Three qubits on a chain with XY exchange, and one mode with anisotropic coupling

With Pauli matrices X, Y, Z and an untruncated oscillator a, in units of a's quantum,
H = Z₁ + Z₂ + Z₃ + 0.5(X₁X₂ + Y₁Y₂ + X₂X₃ + Y₂Y₃) + a†a + [(0.5(X₁ + X₂ + X₃) − 0.25i(Y₁ + Y₂ + Y₃))a† + h.c.].
Bound the ground energy E from below, by sums of squares and by constraints on the ground state's moments.

Bounds are rounded outwards (lower ones down, upper ones up). Gaps and percentages come from the printed numbers.

H is real and commutes with Z₁Z₂Z₃(−1)^(a†a) and the relabelling (3 → 1, 1 → 3). A Ritz state with up to 12 quanta gives E ≤ −3.09789429, which is S ≈ 0.0979 below the uncoupled level at −3.000. Dropping the square A†A with A = 0.5(X₁ + X₂ + X₃) − 0.25i(Y₁ + Y₂ + Y₃) + a leaves −0.9375 + 0.75(Z₁ + Z₂ + Z₃) + 0.375(Y₁Y₂ + Y₂Y₃) − 0.5X₁X₃ − 0.125Y₁Y₃, so E ≥ −3.3225, a gap of 2.3 S.

Any other squares A†A may be dropped too, if what remains acts on the qubits alone. Letting A combine a, a† and qubit operators of the same symmetry gives −3.1014, closing 98% of that gap. Further terms in A, the best pair first, with the runners-up in brackets:
X₁X₃a and X₁X₃a†: −3.09825, 99.8% closed (in their place, the pair with X₁Z₂X₃a would reach about −3.09843 and that with Z₁Z₃a −3.09864).

Pruned and rounded, such a certificate is H = R + Σ Qᵢⱼvᵢ†vⱼ, with Q positive semidefinite and given by its lower triangle:
v = (X₁ + X₃, i(Y₁ + Y₃), X₂, iY₂, a, a†),
Q = [0.271; −0.237, 0.219; 0.294, −0.275, 0.349; −0.296, 0.281, −0.358, 0.371; 0.433, −0.331, 0.391, −0.37, 0.934; 0.067, −0.081, 0.109, −0.12, 0, 0.066].
Expanding reproduces H's terms with oscillators, here up to adjoints and relabelling:
X₁a: 0.433 + 0.067 = 0.5
iY₁a: 0.331 − 0.081 = 0.25
X₂a: 0.391 + 0.109 = 0.5
iY₂a: 0.37 − 0.12 = 0.25
a†a: 0.934 + 0.066 = 1
What remains is R = −1.766 + 0.526(Z₁ + Z₃) + 0.284Z₂ − 0.088(X₁X₂ + X₂X₃) − 0.062(Y₁Y₂ + Y₂Y₃) − 0.542X₁X₃ − 0.438Y₁Y₃, whose lowest eigenvalue gives E ≥ −3.111. This short version closes 94% of the first gap.

Allowing every A that is linear in the oscillator is the same as minimizing ⟨H⟩ over moments of degree 2 with all ⟨A†A⟩ ≥ 0, and gives −3.09789498. An eigenstate also has ⟨[H, O]⟩ = 0.
A ground state has ⟨O†[H, O]⟩ ≥ 0 as well, since O cannot lower its energy. One case limits the fourth moment:
O = a²: ⟨X₁a†²a + X₂a†²a + X₃a†²a − 0.5i(Y₁a†²a + Y₂a†²a + Y₃a†²a) + 2a†²a²⟩ ≤ 0.

In the table O runs over the products whose commutator fits the degree, and ⟨Oᵢ†[H, Oⱼ]⟩ is a positive matrix. A row keeps the bound from a subset of its constraints if that came out higher.
constraints | moments | lower bound | gap/S | time
degree 2: squares | 67 | −3.09789498 | 7.0e-6 | 30 ms
and [H, O] | 67 | −3.09789442 | 1.3e-6 | 30 ms
and O†[H, O] | 67 | −3.09789442* | 1.3e-6 | 0.2 s
degree 4: squares alone | 161 | −3.09789498 | 7.0e-6 | 0.1 s
and O†[H, O] for O = a² | 161 | −3.09789458 | 3.0e-6 | 0.2 s
and [H, O] | 161 | −3.09789433 | 4.1e-7 | 0.1 s
and O†[H, O] | 161 | −3.09789433* | 4.1e-7 | 2 s
*Proved, but the solver was too inaccurate to tell whether these constraints give more.
Squares of degree 4 alone gain nothing, as their quartic terms cannot cancel. The solver's residuals are bounded with the ground state's ‖aᵏψ‖ ≤ 2.25ᵏ, which follows from taking those powers for O. Maximizing ⟨H⟩ under the last row's constraints gives E ≤ −3.0953 with no trial state.

With ⟨H⟩ held below the Ritz bound, the sixth row encloses these moments of the equal mixture of ground states:
moment | first row's optimum (uncertified) | proved
⟨Z₁⟩ | −0.944 | [−0.9436, −0.9435]
⟨Z₂⟩ | −0.979 | [−0.9793, −0.9792]
⟨X₁X₂⟩ | 0.107 | [0.1066, 0.1067]
⟨Y₁Y₂⟩ | −0.049 | [−0.0491, −0.0490]
⟨X₁a⟩ | −0.227 | [−0.2272, −0.2271]
⟨iY₁a⟩ | 0.106 | [0.1061, 0.1062]
⟨X₂a⟩ | −0.135 | [−0.1348, −0.1347]
⟨iY₂a⟩ | 0.056 | [0.0562, 0.0563]
⟨a²⟩ | 0.362 | [0.3616, 0.3617]